Glauber dynamics of a lattice gas on the diamond chain

Every site of the diamond chain (each hub site has 4 slanted bonds; each side site has 2 slanted bonds and 1 vertical bond) has a particle (●) or none (○). A configuration's weight has a factor 1/4 per slanted bond with both ends occupied, 1/2 per vertical bond with both ends occupied, 2/3 per particle on hub sites and 2 per particle on side sites. At rate 1 each site is redrawn given the rest. Bound the generator's least nonzero decay rate Δ, for all large periodic systems whose length is a multiple of 6 cells.

All bounds and ranges are rounded outwards (lower limits down, upper ones up). The percentage width comes from the printed bounds.

Dobrushin's bound. A one-site difference between two coupled copies heals at rate 1. It spreads to a neighbour no faster than its influence, the total variation by which it changes that neighbour's law. So Δ ≥ 1 − Σ influence. Throughout, outside neighbours are treated as independent, even if shared or adjacent, which only adds cases. A site's law, as one neighbour (the partner) changes, with one row for each value of its odds:
other neighbours | odds ●:○ without the partner | P(●) if the partner is ●, ○ | influence
hub site, slanted bond:
slanted ●●● | 1:96 | 1/385, 1/97 | 288/37345
slanted ●●○ | 1:24 | 1/97, 1/25 | 72/2425
slanted ●○○ | 1:6 | 1/25, 1/7 | 18/175
slanted ○○○ | 2:3 | 1/7, 2/5 | 9/35
side site, slanted bond:
slanted ●, vertical ● | 1:4 | 1/17, 1/5 | 12/85
slanted ●, vertical ○ | 1:2 | 1/9, 1/3 | 2/9
slanted ○, vertical ● | 1:1 | 1/5, 1/2 | 3/10
slanted ○, vertical ○ | 2:1 | 1/3, 2/3 | 1/3
side site, vertical bond:
slanted ●● | 1:8 | 1/17, 1/9 | 8/153
slanted ●○ | 1:2 | 1/5, 1/3 | 2/15
slanted ○○ | 2:1 | 1/2, 2/3 | 1/6
Here weighting hub and side sites 16:11 multiplies each term by the neighbour's weight over the site's, and 1 − max((11/4)·1/3, (32/11)·9/35 + 1·1/6) gives Δ ≥ 1/12.

Pairs. Minus the generator is a sum H of projectors hₓ = 1 − (conditional average over site x), which commute unless adjacent, so H² ≥ H + Σ{h,h′} over bonds. Also {h,h′} ≥ −c(th + h′/t) for any t > 0, with c the two sites' maximal correlation given the rest. The largest distinct values:
bond | their odds without each other | joint weights | c²
slanted | 2:3, 1:4 | [[1,16], [6,24]] | 72²/(17·30·7·40) = 0.0363
slanted | 2:3, 1:2 | [[1,8], [6,12]] | 36²/(9·18·7·20) = 2/35
slanted | 2:3, 1:1 | [[1,4], [6,6]] | 18²/(5·12·7·10) = 27/350
slanted | 2:3, 2:1 | [[1,2], [6,3]] | 9²/(3·9·7·5) = 3/35
vertical | 1:8, 2:1 | [[1,1], [16,8]] | 8²/(2·24·17·9) = 4/459
vertical | 1:2, 1:2 | [[1,4], [4,8]] | 8²/(5·12·5·12) = 4/225
vertical | 1:2, 2:1 | [[1,1], [4,2]] | 2²/(2·6·5·3) = 1/45
vertical | 2:1, 2:1 | [[2,2], [2,1]] | 2²/(4·3·4·3) = 1/36
So c ≤ 0.2928 on slanted bonds and 1/6 on vertical bonds. Then weighting hub and side sites 9:7 multiplies each term by the neighbour's weight over the site's, and 1 − max((28/9)·0.2928, (18/7)·0.2928 + 1·1/6) gives Δ ≥ 0.0804.

The coefficient of h may depend on the other sites, which h leaves alone. An exact check shows {h,h′} + ah + a′h′ ≥ 0 with these a, listed by the site's odds without its partner, for partner ●, ○:
hub site, slanted bond: 1:96 → 0.18, 0; 1:24 → 0.24, 0.01; 1:6 → 0.35, 0.06; 2:3 → 0.54, 0.18
side site, slanted bond: 1:4 → 0.33, 0.2; 1:2 → 0.33, 0.27; 1:1 → 0.38, 0.27; 2:1 → 0.3, 0.27
side site, vertical bond: 1:8 → 0.05, 0.06; 2:1 → 0.17, 0.18; 1:2 → 0.13, 0.14
Over its bonds, a site's a add up, for example, to 2·0.01 + 2·0.35 = 0.72 amid slanted ●●○○ (hub); 3·0.06 + 0.54 = 0.72 amid slanted ●○○○ (hub); 4·0.18 = 0.72 amid slanted ○○○○ (hub); 0.2 + 0.38 + 0.13 = 0.71 amid slanted ●○, vertical ● (side); 0.27 + 0.3 + 0.14 = 0.71 amid slanted ●○, vertical ○ (side); 2·0.27 + 0.17 = 0.71 amid slanted ○○, vertical ● (side); 2·0.27 + 0.18 = 0.72 amid slanted ○○, vertical ○ (side). The largest possible sum is 0.72, so Δ ≥ 0.28.

Clusters. A semidefinite program shares the products in H² among the bonds and the connected sets of k sites, so that each set's Σb{h,h′} + Σah is ≥ 0 for every boundary. Then Δ ≥ 1 − Σa, summed over the sets that contain a site.
k | shapes | boundary cases | Δ ≥ (each a constant) | Δ ≥ (each a depends on the neighbours) | unknowns in the latter | seconds
2 | 2 | 22 | 0.0844 | 0.301 | 22 | 0.04
3 | 3 | 81 | 0.385 | 0.495 | 76 | 0.2
4 | 3 | 148 | 0.473 | 0.551 | 114 | 1
5 | 5 | 364 | 0.523 | 0.583 | 189 | 17
Without the positive products of non-neighbours, k = 5 gives 0.507.

Upper bound. Δ ≤ ⟨H²⟩/⟨H⟩ for any test function. Take Σεₓuₓ, with u = 1, 0 on ●, ○ and ε changing sign across slanted bonds only, of size 4:1 on hub and side sites. With dₓ = hₓuₓ, the ratio is 1 + 2Σ_bonds Re(ε*ε′)⟨dd′⟩/Σ_sites |ε|²⟨d²⟩. Each average lies between its extremes over all boundary conditions of a surrounding patch:
patch | ⟨d²⟩ hub | ⟨d²⟩ side | ⟨dd′⟩ slanted | ⟨dd′⟩ vertical | Δ ≤
6 sites (0.01 s) | 0.0488 to 0.0922 | 0.225 to 0.236 | 0.0156 to 0.0271 | 0.0355 to 0.0388 | 0.784
10 sites (0.02 s) | 0.0514 to 0.058 | 0.2326 to 0.2334 | 0.0158 to 0.0178 | 0.0378 to 0.0381 | 0.693
14 sites (0.04 s) | 0.0527 to 0.0534 | 0.2329 to 0.2332 | 0.0164 to 0.0166 | 0.03793 to 0.03801 | 0.661
20 sites (0.9 s) | 0.05294 to 0.05298 | 0.23313 to 0.23316 | 0.016458 to 0.016464 | 0.038 to 0.038005 | 0.658
Per cell, the last is 1 + (−32·0.016458 + 2·0.038005)/(16·0.05298 + 2·0.23316). So 0.583 ≤ Δ ≤ 0.658, a width of 11% of the upper bound.